Rydberg blockade on a 20-site patch of the square lattice, at detuning Δ = 1

20 atoms sit on a square grid of spacing 1:
  1  2  3  4  5
  6  7  8  9 10
 11 12 13 14 15
 16 17 18 19 20
A radius of 1.2 blockades 31 pairs. No such pair may be doubly excited. In units of half the Rabi frequency, H = −Σ σˣᵢ − Δk on the allowed configurations, where k counts excited atoms and Δ = 1. Bound the lowest energy E₀.

Bounds, including those on Hψ/ψ, ⟨k⟩ and the cliques' levels, are rounded outwards (lower ones down, upper ones up). Widths come from the printed bounds.

Keeping the blockade only inside the cliques {1,2}, {3,8}, {4,5}, {6,7}, {9,14}, {10,15}, {11,16}, {12,13}, {17,18}, {19,20} enlarges the space, which can only lower the energy. Each clique is then a superatom whose drive grows as √size, with lowest level −(1 + √(1 + 4×2))/2 = −2, so E₀ ≥ −10×2 = −20.

Off-diagonal elements are ≤ 0, so E₀ ≥ min Hψ/ψ for any ψ > 0 (Barta). The N(k) configurations with k excitations leave at most F(k) atoms free to be excited. Take ψ = 1ᵏ. Then Hψ/ψ (last column) is lowest for an excited set that leaves the most free:
k | N | such a set | its free atoms | F | −k − k − F ≥
0 | 1 | {} | {1…20} | 20 | −20
1 | 20 | {1} | {3,4,5,7…20} | 17 | −19
2 | 159 | {1,3} | {5,7,9…20} | 14 | −18
3 | 652 | {1,3,5} | {7,9,11…20} | 12 | −18
4 | 1502 | {1,3,5,7} | {9,11,13…20} | 10 | −18
5 | 1998 | {1,3,5,7,9} | {11,13,15…20} | 8 | −18
6 | 1537 | {1,3,5,7,9,11} | {13,15,17,18,19,20} | 6 | −18
7 | 678 | {1,3,5,7,9,11,13} | {15,17,19,20} | 4 | −18
8 | 170 | {1,3,5,7,9,11,13,17} | {15,19,20} | 3 | −19
9 | 24 | {1,3,5,7,9,11,13,15,17} | {19} | 1 | −19
10 | 2 | {1,3,5,7,9,11,13,15,17,19} | {} | 0 | −20
So this ψ gives E₀ ≥ −20.00. From above, ψ = 1.3ᵏ weights the rows by N×1.69ᵏ ≈ 1, 33.8, 454, 3147, 12,252, 27,544, 35,809, 26,695, 11,312, 2699, 380. The unrounded weights give ⟨k⟩ ≥ 5.962, so E₀ ≤ −(1 + 2/1.3)⟨k⟩ ≤ −15.13.

Now let ψ be any function of k. Barta gives E₀ ≥ −18.21 if every ratio r(k) = ψ(k+1)/ψ(k) has F(k)r(k) ≤ 18.21 − k − k/r(k−1). Rounding each down:
  r(0) = 18.21/20 → 0.91
  r(1) = (18.21 − 1 − 1/0.91)/17 → 0.947
  r(2) = (18.21 − 2 − 2/0.947)/14 → 1.007
  r(3) = (18.21 − 3 − 3/1.007)/12 → 1.019
  r(4) = (18.21 − 4 − 4/1.019)/10 → 1.028
  r(5) = (18.21 − 5 − 5/1.028)/8 → 1.043
  r(6) = (18.21 − 6 − 6/1.043)/6 → 1.076
  r(7) = (18.21 − 7 − 7/1.076)/4 → 1.176
  r(8) = (18.21 − 8 − 8/1.176)/3 → 1.135
  r(9) = (18.21 − 9 − 9/1.135)/1 → 1.28
and finally 18.21 − 10 − 10/1.28 ≈ 0.40 ≥ 0. This is a tridiagonal eigenproblem with squared off-diagonals (k+1)F(k) = 20, 34, 42, 48, 50, 48, 42, 32, 27, 10. Rayleigh's upper bound replaces F(k) by its mean (k+1)N(k+1)/N(k), giving 20, 2²×159/20 ≈ 31.8, 3²×652/159 ≈ 36.9, 4²×1502/652 ≈ 36.9, 5²×1998/1502 ≈ 33.3, 6²×1537/1998 ≈ 27.7, 7²×678/1537 ≈ 21.6, 8²×170/678 ≈ 16.0, 9²×24/170 ≈ 11.4, 10²×2/24 ≈ 8.33.

Barta's and Rayleigh's bounds, each optimized separately, with parameters counted after symmetry and widths relative to the 6.3066 that driving provably gains below −10:
  ψ(k), from the two tridiagonal eigenvalues (10 parameters): [−18.2041, −15.2806], 46%
  a factor per excited atom (6 parameters): [−20.0000, −15.1991], 76%
  × a function of k (15 parameters): [−18.2041, −15.3210], 46%
  × a factor per free atom (21 parameters, 0.2 s): [−16.7885, −16.0447], 12%
  × pair factors at distance 2 in the blockade graph (33 parameters, 0.2 s): [−16.6651, −16.0940], 9.1%
  eigenvector (all 6743 configurations): [−16.3067, −16.3066]

Elsewhere ψ(k) gives [−4.32, −4.15] at Δ = −4, [−12.76, −10.81] at Δ = 0, [−25.43, −23.11] at Δ = 2 and [−200.51, −200.41] at Δ = 20. For large Δ the ends approach −10Δ − 10/Δ and −10Δ − 8.33/Δ.